Bosons at fillings 2/3, 3/2 and 6 of the lowest Landau level, above a metal gate and a contact force

Spinless bosons on the infinite plane are confined to the lowest Landau level, with ν particles per flux quantum. Lengths are in magnetic lengths. A metal plane at distance 2 gives each charge an opposite image. The pair potential is v(r) = 5 × (1/r − 1/√(r² + 16)), with transform v̂(k) = 5 × 2π(1 − exp(−4k))/k. A contact force adds the pseudopotential V₀ = 1. We bound ε, the least interaction energy per particle less the uniform mean field, in this projected model.

Bounds are rounded outwards: lower ones and their terms down, and upper ones (the trial states' energies) up. Gaps and percentages come from the printed numbers.

The guiding centres Rⱼ have a structure factor s = ⟨|Σⱼ exp(ik·Rⱼ)|²⟩/N ≥ 0, averaged over angles and without the mean density's peak. Write x = k² and [f] = ∫s f exp(−x/2) dx. A particle has on average aₘ = 2ν − 2(−1)ᵐ + [Lₘ] ≥ 0 partners of relative angular momentum m, with Laguerre's Lₘ(x). The statistics make aₘ = 0 for odd m. With U = 1 + v̂/(4π), ε = ε₀ + [U]/2, where ε₀ = −½∫U exp(−x/2) dx = −3.542, rounded down. Since s ≥ 0, any W ≤ U has [W] ≤ [U]. A certificate is a W whose moment the constraints bound from below. Interval arithmetic proves each inequality for all x > 0.

ν = 2/3.
W = 2.44L₀ + 0.09L₁ = 2.53 − 0.09x ≤ U

x | 0.5 | 1 | 2 | 4 | 6 | 10 | 15
U | 4.327 | 3.454 | 2.762 | 2.250 | 2.021 | 1.791 | 1.645
W | 2.485 | 2.440 | 2.350 | 2.170 | 1.990 | 1.630 | 1.180

So [W] = 4.7 − 5.06ν + 2.44a₀, and ε ≥ −3.542 + 0.663 = −2.879.

ν = 3/2.
W = −0.35L₁ + 0.05L₃ = −0.3 + 0.2x + 0.15x²/2 − 0.05x³/6 ≤ U

x | 0.5 | 1 | 2 | 4 | 7.4 | 10 | 15
U | 4.327 | 3.454 | 2.762 | 2.250 | 1.919 | 1.791 | 1.645
W | −0.182 | −0.033 | 0.333 | 1.167 | 1.910 | 0.867 | −8.550

So [W] = 0.6 + 0.6ν, and ε ≥ −3.542 + 0.750 = −2.792.

ν = 6. Use the same certificate.

So [W] = 0.6 + 0.6ν, and ε ≥ −3.542 + 2.100 = −1.442.

From above, a condensate with one vortex in each cell of area 2π has ε = νΣU(G²) exp(−G²/2), over nonzero reciprocal vectors. The triangular lattice's first shells, of six each, have G² = 4π/√3 times 1, 3 and 4, where U = 1.928, 1.536 and 1.464. The table sums all shells, unrounded.

State | ν = 2/3 | ν = 3/2 | ν = 6
triangular vortex lattice | 0.21 | 0.47 | 1.85
square vortex lattice | 0.24 | 0.54 | 2.15

Optimized lower bounds follow, first from the pair constraints up to a given m, and last with one group of them left out.

Constraints | ν = 2/3 | ν = 3/2 | ν = 6 | Time
s ≥ 0 alone | −3.55 | −3.55 | −3.55 | –
m ≤ 1 | −2.87 | −3.55 | −3.55 | 0.03 s
m ≤ 3 | −2.87 | −2.79 | −1.44 | 0.04 s
m ≤ 5 | −2.87 | −2.71 | −1.34 | 0.04 s
m ≤ 7 | −2.87 | −2.71 | −1.34 | 0.04 s
m ≤ 11 | −2.87 | −2.69 | −1.32 | 0.06 s
m ≤ 15 | −2.87 | −2.69 | −1.31 | 0.09 s
m ≤ 19 | −2.87 | −2.69 | −1.31 | 0.1 s
m ≤ 19 without the statistics' zeros | −2.87 | −3.55 | −3.55 | –
m ≤ 19 without aₘ ≥ 0 | −3.03 | −2.78 | −1.39 | –

With gaps relative to |ε₀|:
At ν = 2/3, −2.87 ≤ ε ≤ 0.21 (87%).
At ν = 3/2, −2.69 ≤ ε ≤ 0.47 (89%).
At ν = 6, −1.31 ≤ ε ≤ 1.85 (89%).

The first amplitudes at the relaxations' optima are uncertified, and 0 means under 0.0005.

m | 0 | 2 | 4 | 6
pseudopotential Vₘ | 4.30 | 0.697 | 0.360 | 0.230
ν = 2/3: aₘ with pair constraints | 0 | 4.84 | 1.55 | 0
in the best trial state | 1.55 | 4.09 | 0 | 5.71
ν = 3/2: aₘ with pair constraints | 1.87 | 10.47 | 0 | 8.32
in the best trial state | 3.48 | 9.20 | 0 | 12.86
ν = 6: aₘ with pair constraints | 12.30 | 38.12 | 0 | 46.07
in the best trial state | 13.92 | 36.79 | 0 | 51.43